Bounds without integrals for a particle on the 4-sphere

(a) A particle on the unit 4-sphere has H = −∇² + V with V = 2 cos²θ − 6 cos³θ (ħ²/2m = 1), where θ is the angle from a pole. E₀ is its lowest energy. Enclose E₀ between the extremes of local energies.
(b) As in (a), with V = 2 cos²θ − 10 cos³θ.
(c) As in (a), with V = 2 cos²θ − 16 cos³θ.

Bounds are rounded outwards (lower ones down, upper ones up). Gaps and percentages come from the rounded numbers as printed.

(a) The ground state has no node, so work among functions of θ alone. Here ∇²ψ = ψ″ + 3ψ′ cot θ, with weight sin³θ. With c = cos θ ∈ [−1, 1], V = 2c² − 6c³.

The positive function φ = exp(−∫W dθ) has the local energy U = Hφ/φ = V + div W − W², where div W = W′ + 3W cot θ. Barta's inequality gives E₀ ≥ inf U. If φ has finite energy, its energy is an average of U, so E₀ ≤ sup U too.

With W = (bc² + a) sin θ, U = b²c⁶ + (2ab − b²)c⁴ + (6b − 6)c³ + (a² − 2ab + 2)c² + (4a − 2b)c − a², and inf U is largest near a = 0.282 and b = 0.696. For W = (2c²/3 + 1/3) sin θ,
  div W = 4c³ and W² = −4c⁶/9 + c²/3 + 1/9
  U = 4c⁶/9 − 2c³ + 5c²/3 − 1/9
  U + 1/9 = 4c⁶/9 − 2c³ + 5c²/3 = c²(1 − c)[(1 − c)[(4/9)(c + 1)² + 8/9] + 2/9] + c²/9 ≥ 0
so E₀ ≥ −1/9 > −0.12.

The same form can make sup U small instead. For W = (c² + 1/2) sin θ,
  div W = 6c³ and W² = −c⁶ + 3c²/4 + 1/4
  U = c⁶ + 5c²/4 − 1/4
  2 − U = −c⁶ − 5c²/4 + 9/4 = (1 − c²)(c⁴ + c² + 9/4) ≥ 0
so E₀ ≤ 2. Here φ is smooth and bounded.

So −0.12 ≤ E₀ ≤ 2.00, a gap of 52% of the zero-point energy (4.11). Numerically (uncertified) E₀ ≈ 0.105. On the same scale the lower bound misses it by 5.5%, and the upper by 46%.

(b) With c = cos θ ∈ [−1, 1], V = 2c² − 10c³.

With W = ac sin θ, U = a²c⁴ − 10c³ + (−a² + 5a + 2)c² − a, and inf U is largest near a = 1.60. For W = (5c/3) sin θ,
  div W = 25c²/3 − 5/3 and W² = 25c²/9 − 25c⁴/9
  U = 25c⁴/9 − 10c³ + 68c²/9 − 5/3
  U + 5/3 = 25c⁴/9 − 10c³ + 68c²/9 = c²(1 − c)(65/9 − 25c/9) + c²/3 ≥ 0
so E₀ ≥ −5/3 > −1.67.

The same form can make sup U small instead. For W = −(5c/2) sin θ,
  div W = 5/2 − 25c²/2 and W² = 25c²/4 − 25c⁴/4
  U = 25c⁴/4 − 10c³ − 67c²/4 + 5/2
  5/2 − U = −25c⁴/4 + 10c³ + 67c²/4 = c²(c + 1)(65/4 − 25c/4) + c²/2 ≥ 0
so E₀ ≤ 5/2 = 2.5. Here φ is smooth and bounded.

So −1.67 ≤ E₀ ≤ 2.50, a gap of 55% of the zero-point energy (7.57). Numerically (uncertified) E₀ ≈ −0.434. On the same scale the lower bound misses it by 16%, and the upper by 39%.

(c) With c = cos θ ∈ [−1, 1], V = 2c² − 16c³.

With W = (bc² + a) sin θ, U = b²c⁶ + (2ab − b²)c⁴ + (6b − 16)c³ + (a² − 2ab + 2)c² + (4a − 2b)c − a², and inf U is largest near a = 1.32 and b = 1.93. For W = (2c² + 4/3) sin θ,
  div W = 12c³ + 4c/3 and W² = −4c⁶ − 4c⁴/3 + 32c²/9 + 16/9
  U = 4c⁶ + 4c⁴/3 − 4c³ − 14c²/9 + 4c/3 − 16/9
  U + 37/16 = (c − 3/4)²[(c + 1/2)²[4(c + 1/4)² + 5/6] + 4(c + 19/48)²] + c²/8 + (c/128 + 275/9216) ≥ 0
so E₀ ≥ −37/16 > −2.32.

The same form can make sup U small instead. For W = (3c² + 1) sin θ,
  div W = 18c³ − 2c and W² = −9c⁶ + 3c⁴ + 5c² + 1
  U = 9c⁶ − 3c⁴ + 2c³ − 3c² − 2c − 1
  2 − U = −9c⁶ + 3c⁴ − 2c³ + 3c² + 2c + 3 = (c + 1)(1 − c)[(1/3)(c + 3)² + 9c⁴ + 17c²/3] ≥ 0
so E₀ ≤ 2. Here φ is smooth and bounded.

With W = (kc² + bc + a) sin θ, U = k²c⁶ + 2bkc⁵ + (2ak + b² − k²)c⁴ + (2ab − 2bk + 6k − 16)c³ + (a² − 2ak − b² + 5b + 2)c² + (−2ab + 4a − 2k)c − a² − b, and inf U is largest near a = 1.16, b = 0.720 and k = 1.29. For W = (6c²/5 + 9c/10 + 11/10) sin θ,
  div W = 36c³/5 + 9c²/2 + 2c − 9/10 and W² = −36c⁶/25 − 54c⁵/25 − 201c⁴/100 + 9c³/50 + 56c²/25 + 99c/50 + 121/100
  U = 36c⁶/25 + 54c⁵/25 + 201c⁴/100 − 449c³/50 + 213c²/50 + c/50 − 211/100
  U + 53/25 = (1/100)(c + 1)² + (36/25)c²(c² + 3c/4 − 7/6)² + (114/25)c²(c − 17/24)² + c²/480 ≥ 0
so E₀ ≥ −53/25 = −2.12.

The same form can make sup U small instead. For W = (19c²/10 − 9c/10 + 21/10) sin θ,
  div W = 57c³/5 − 9c²/2 + 23c/5 + 9/10 and W² = −361c⁶/100 + 171c⁵/50 − 259c⁴/50 + 9c³/25 + 219c²/50 − 189c/50 + 441/100
  U = 361c⁶/100 − 171c⁵/50 + 259c⁴/50 − 124c³/25 − 172c²/25 + 419c/50 − 351/100
  −11/8 − U = (c − 1/2)²[(c + 1)[(1 − c)[(361/100)(c + 1/38)² + 323/40] + 7/20] + 119/1200] + (49/4800)(c + 4/7)² ≥ 0
so E₀ ≤ −11/8 < −1.37. Here φ is smooth and bounded.

So −2.12 ≤ E₀ ≤ −1.37, a gap of 6.2% of the zero-point energy (12.1). Numerically (uncertified) E₀ ≈ −1.901. On the same scale the lower bounds −2.32 and −2.12 miss it by 3.5% and 1.8%, and the upper bounds 2.00 and −1.37 by 32% and 4.4%.